How much charge puts OB¹²⁺'s 3dδ level at −8?

An electron in ℝ³ has H = −½Δ − λ(8/r_A + 5/r_B) in atomic units, with A and B fixed 0.5 apart. 3dδ is the lowest level with axial angular momentum 2. We enclose the coupling λ at which its energy is −8.

Bounds are rounded outwards (lower ones down, upper ones up), and the denominator ⟨P·WP⟩ is rounded down. Gaps come from the printed bounds.

Put ξ = (r_A+r_B)/0.5, η = (r_B−r_A)/0.5 and ψ = (x+iy)²e^(−ξ)P(ξ,η), with AB along z. Times 2r_Ar_B, the equation becomes LP = λWP, with W = 6.5ξ + 1.5η ≥ 5 and
LP = −(ξ²−1)(P_ξξ − 2P_ξ) − 6ξ(P_ξ − P) − (1−η²)(P_ηη − P) + 6ηP_η.
L is symmetric for the weight [(ξ²−1)(1−η²)]²e^(−2ξ), under which ξ and η are independent, with ⟨ξ⟩ = 77/26, ⟨ξ²⟩ = 257/26, ⟨ξ³⟩ = 1927/52, ⟨ξ⁴⟩ = 2017/13, ⟨η²⟩ = 1/7, ⟨η⁴⟩ = 1/21, ⟨η⁶⟩ = 5/231 and ⟨η⁸⟩ = 5/429.

λ is the lowest eigenvalue of this problem, and Temple's bound needs a floor ρ under the second. The values of 1/λ are the eigenvalues of the attraction relative to −½Δ + 8. For one charge Z they are (1/4)Z times 1/3 (once), 1/4, 1/5, …, from hydrogen's levels at m = 2. By Weyl's inequality, the sum's second is at most A's second plus B's first. So 1/λ₂ ≤ (2)(1/4) + (5/4)(1/3), and ρ = 12/11 will do. Adding the two top ones already gives λ ≥ 12/13.

L acts as
L(1) = 1 + 6ξ − η²,
L(η) = 7η + 6ξη − η³,
L(ξ) = −2 − 5ξ + 8ξ² − ξη²,
L(η²) = −2 + 15η² + 6ξη² − η⁴,
so P = 26 + ξ + 7η + 3η² has LP = 18 + 151ξ + 49η + 8ξ² + 42ξη + 19η² + 17ξη² − 7η³ − 3η⁴ and WP = 169ξ + 39η + 6.5ξ² + 47ξη + 10.5η² + 19.5ξη² + 4.5η³.
Then ⟨P·LP⟩/⟨P·WP⟩ ≈ 16692.85/17311.83, the mean, is between 0.96424 and 0.96425, so λ ≤ 0.96425. The residual f = LP − 0.96WP is
18 − 11.24ξ + 11.56η + 1.76ξ² − 3.12ξη + 8.92η² − 1.72ξη² − 11.32η³ − 3η⁴.
Averaged over η, f² is about 376.868 − 447.099ξ + 200.735ξ² − 40.4297ξ³ + 3.09760ξ⁴, and its exact coefficients give ⟨f²⟩ ≤ 19.4. The variance is at most ⟨f²/W⟩/⟨P·WP⟩, and W ≥ 5 puts that under 19.4/(5×17311.83) ≤ 0.000225. Temple's bound, mean − variance/(ρ − mean), is λ ≥ 0.96424 − 0.000225/(12/11 − 0.96425) ≥ 0.9624.

Goerisch's device recovers what W ≥ 5 wastes: for any polynomial w, ⟨f²/W⟩ ≤ 2⟨fw⟩ − ⟨Ww²⟩ + ⟨(f−Ww)²⟩/5. From 3.88 at w = 0, the best w of degrees (0,1) in ξ and η gives 2.62 (λ ≥ 0.96304), (1,2) gives 2.05 (λ ≥ 0.96330), (1,4) gives 1.94 (λ ≥ 0.96335), (2,6) gives 1.15 (λ ≥ 0.96371) and (4,8) gives 0.926 (λ ≥ 0.96381).

At w = 0, dropping any term but the 26 from 26 + ξ + 7η + 3η² leaves [0.939, 0.967] without 7η, [0.9585, 0.9648] without ξ and [0.9587, 0.9645] without 3η².

Lehmann's method maximizes Temple's bound over all P of given degrees in ξ and η, still with ρ = 12/11. The small w has the same degrees as P, and the large w, which the gap refers to, one more in ξ and two more in η. Each row raises whichever degree turns out to help more.
degrees | λ ≥ (small w) | λ ≥ (large w) | λ ≤ | gap/λ | time
(0,0) | 0.933 | 0.956 | 0.968 | 1.2% | 2 ms
(0,1) | 0.9552 | 0.9612 | 0.9650 | 0.39% | 3 ms
(1,1) | 0.9602 | 0.9630 | 0.9645 | 0.16% | 6 ms
(1,2) | 0.96352 | 0.96390 | 0.96423 | 0.034% | 10 ms
(2,2) | 0.964016 | 0.964121 | 0.964200 | 0.0082% | 20 ms
(3,2) | 0.964102 | 0.964162 | 0.964197 | 0.0036% | 40 ms
(3,3) | 0.964167 | 0.964180 | 0.964195 | 0.0016% | 70 ms
(4,3) | 0.9641858 | 0.9641898 | 0.9641939 | 0.00043% | 0.1 s
(5,3) | 0.9641903 | 0.9641922 | 0.9641938 | 0.00017% | 0.3 s

By scaling, charges 8 and 5 at the distance 0.5λ have the energy (−8)/λ². By the virial theorem, distance times energy falls as they part, so OB¹²⁺ at 0.5 has 3dδ below (−8)/0.964194 ≤ −8.297.